Three different atoms in a one-dimensional trap

Atoms A, B and C of masses 1, 1 and 6 move on a continuous line, each in a harmonic trap with ħ = ω = 1. Pairs repel by gδ(x − x′), with g(AB) = 0.5, g(AC) = 2 and g(BC) = 3. E is the third level of odd parity of the internal motion, without the centre of mass's ½.

Bounds are rounded outwards (lower ones down, upper ones up). Gaps come from the printed numbers.

In mass-scaled coordinates this is a plane oscillator, where a pair of reduced mass μ makes a δ line of strength γ = g√μ: 0.5√(1/2) = 0.35355 for AB, 2√(6/7) = 1.8516 for AC and 3√(6/7) = 2.7775 for BC. Each ordering fills a wedge of angle φ, with cos²φ = (1/2) × (6/7)/1² = 3/7 (49.11°) for BAC, cos²φ = (1/2) × (6/7)/1² = 3/7 (49.11°) for ABC and cos²φ = (6/7) × (6/7)/6² = 1/49 (81.79°) for ACB. Free levels are 2, 2, 4, 4, 4, 4, 6, 6, …, and hard cores on all three pairs give 1 + 180°/49.11° in ABC, so 4 ≤ E ≤ 4.666.

Weinstein weakens each line by letting it act on only n Hermite modes. With G their free resolvent, each negative eigenvalue of 1/γ + G(ε) is a level lifted above ε. One mode for each line lifts this level by less than 0.01.

Rayleigh–Ritz with polynomials in each wedge's polar coordinates gives upper bounds. Gaps are relative to the shift from 4, about 0.300.
n | trial functions | lower | upper | gap | time
1 | hard cores | 4.00 | 4.67 | 223% | 90 ms
2 | 18 | 4.29 | 4.51 | 73% | 0.12 s
4 | 60 | 4.29949 | 4.29966 | 0.057% | 0.11 s
8 | 126 | 4.2995056 | 4.2995071 | 0.00050% | 0.14 s
16 | 270 | 4.29950666 | 4.29950682 | 5.3×10⁻⁵% | 0.27 s
So 4.29950666 ≤ E ≤ 4.29950682. Eight modes give 4.296 without AB (whose trial ⟨V⟩ is 0.002), 4.031 without AC (whose trial ⟨V⟩ is 0.127) and 4.029 without BC (whose trial ⟨V⟩ is 0.069).

The same methods enclose the other low levels of this symmetry.
level | free | bounds (lower at n = 8) | all cores hard
lowest | 2 | [2.684070, 2.684081] | 1 + 180°/81.79° ≈ 3.201 in ACB
second | 2 | [2.797622, 2.797637] | 1 + 180°/49.11° ≈ 4.665 in BAC
fourth | 4 | [4.615734, 4.615768] | 3 + 180°/81.79° ≈ 5.201 in ACB
fifth | 4 | [4.720186, 4.720221] | 1 + 360°/81.79° ≈ 5.402 in ACB
sixth | 4 | [4.827245, 4.827254] | 3 + 180°/49.11° ≈ 6.665 in BAC

Scaling all couplings:
g(AB), g(AC), g(BC) | lower at n = 16 | upper
0.05, 0.2, 0.3 | 4.0387725 | 4.0387726
0.25, 1, 1.5 | 4.1760565 | 4.1760566
1, 4, 6 | 4.4341908 | 4.4341912
5, 20, 30 | 4.6110589 | 4.6110592